Replacing an exponential by a rational function for a Yukawa well in two dimensions

(a) A particle in two dimensions has H = −∇² + V with V = −2/r − 60e^(−r)/r (ħ²/2m = 1). E₀ is its lowest energy with angular momentum ℓ = 2. Enclose E₀ using only rational arithmetic for the lower bound.
(b) As in (a), with ℓ = 3.

Bounds are rounded outwards (lower ones down, upper ones up). Gaps and percentages come from the rounded numbers as printed.

(a) Writing ψ = r²e^(2iθ)f(r) makes f a radial function in 6 dimensions, with ∇²f = f″ + 5f′/r and weight r⁵.

For real W(r), integrating ‖f′ + Wf‖² by parts gives H = A†A + U, with A = d/dr + W and U = V + div W − W², where div W = W′ + 5W/r (it is enough to treat f that vanish near r = 0). As A†A ≥ 0, E₀ ≥ inf U, and a number lies under U if the difference can be written with no negative term. Cutting the series of e^r makes the well deeper, so V may be replaced by a rational function under it.

With V ≥ −2/r − 60/(r + r²) and W = 5(4r + 5)/(2(r + 1)),
  div W − W² = −5(80r³ + 160r² + 37r − 50)/(4r(r + 1)²)
  r(r + 1)²(U + 106) = 6r³ + 10r² − 17r/4 + 1/2 = (289/32)(r − 4/17)² + 6r³ + 31r²/32 ≥ 0
so E₀ ≥ −106.

With V ≥ −2/r − 60/(r + r² + r³/2) and W = (50r + 63)/(5(r + 1)),
  div W − W² = −(2500r³ + 5050r² + 1209r − 1575)/(25r(r + 1)²)
  r(r + 1)²(r² + 2r + 2)(U + 305/3) = 5r⁵/3 + 8r⁴/3 + 3848r³/75 + 957r²/25 − 1454r/75 + 2 = (r − 1/5)²(5r³/3 + 10r²/3 + 3943r/75 + 3397/125) + 32(r − 1/6)² + 89r/1875 + 677/28125 ≥ 0
so E₀ ≥ −305/3 > −101.667.

Upper bound. With the true V, f = e^(−ar) has ⟨H⟩ = a² − 4a/5 − 24a(2a/(2a + 1))⁵, least near a = 12.1. For a = 12, E₀ ≤ 144 − 48/5 − 288(24/25)⁵ < −100.427.

So −101.667 ≤ E₀ ≤ −100.427, a gap of 0.84% of the kinetic energy (148). Numerically (uncertified) E₀ ≈ −100.4572. On the same scale the lower bounds −106.000 and −101.667 miss it by 3.7% and 0.82%, and the upper by 0.020%.

(b) Writing ψ = r³e^(3iθ)f(r) makes f a radial function in 8 dimensions, with ∇²f = f″ + 7f′/r and weight r⁷.

For real W(r), integrating ‖f′ + Wf‖² by parts gives H = A†A + U, with A = d/dr + W and U = V + div W − W², where div W = W′ + 7W/r (it is enough to treat f that vanish near r = 0).

With V ≥ −2/r − 60/(r + r²) and W = 3(2r + 3)/(r + 1),
  div W − W² = −3(12r³ + 22r² − 7r − 21)/(r(r + 1)²)
  r(r + 1)²(U + 301/8) = 13r³/8 + 29r²/4 − 43r/8 + 1 = (r − 1/3)²(13r/8 + 25/3) + 2/27 ≥ 0
so E₀ ≥ −301/8 = −37.625.

With V ≥ −2/r − 60/(r + r² + r³/2) and W = (11r + 19)/(2(r + 1)),
  div W − W² = −(121r³ + 264r² − 43r − 266)/(4r(r + 1)²)
  r(r + 1)²(r² + 2r + 2)(U + 193/6) = 23r⁵/12 + r⁴/6 + 425r³/12 + 15r² − 199r/6 + 9 = r(r − 1/3)²(23r²/12 + 13r/9 + 217/6) + (3155/81)(r − 1506/3155)² + 3551/28395 ≥ 0
so E₀ ≥ −193/6 > −32.167.

Upper bound. With the true V, f = e^(−ar) has ⟨H⟩ = a² − 4a/7 − (120a/7)(2a/(2a + 1))⁷, least near a = 8.23. For a = 25/3, E₀ ≤ 625/9 − 100/21 − (1000/7)(50/53)⁷ < −30.325.

So −32.167 ≤ E₀ ≤ −30.325, a gap of 2.7% of the kinetic energy (67.7). Numerically (uncertified) E₀ ≈ −30.3715. On the same scale the lower bounds −37.625 and −32.167 miss it by 11% and 2.7%, and the upper by 0.069%.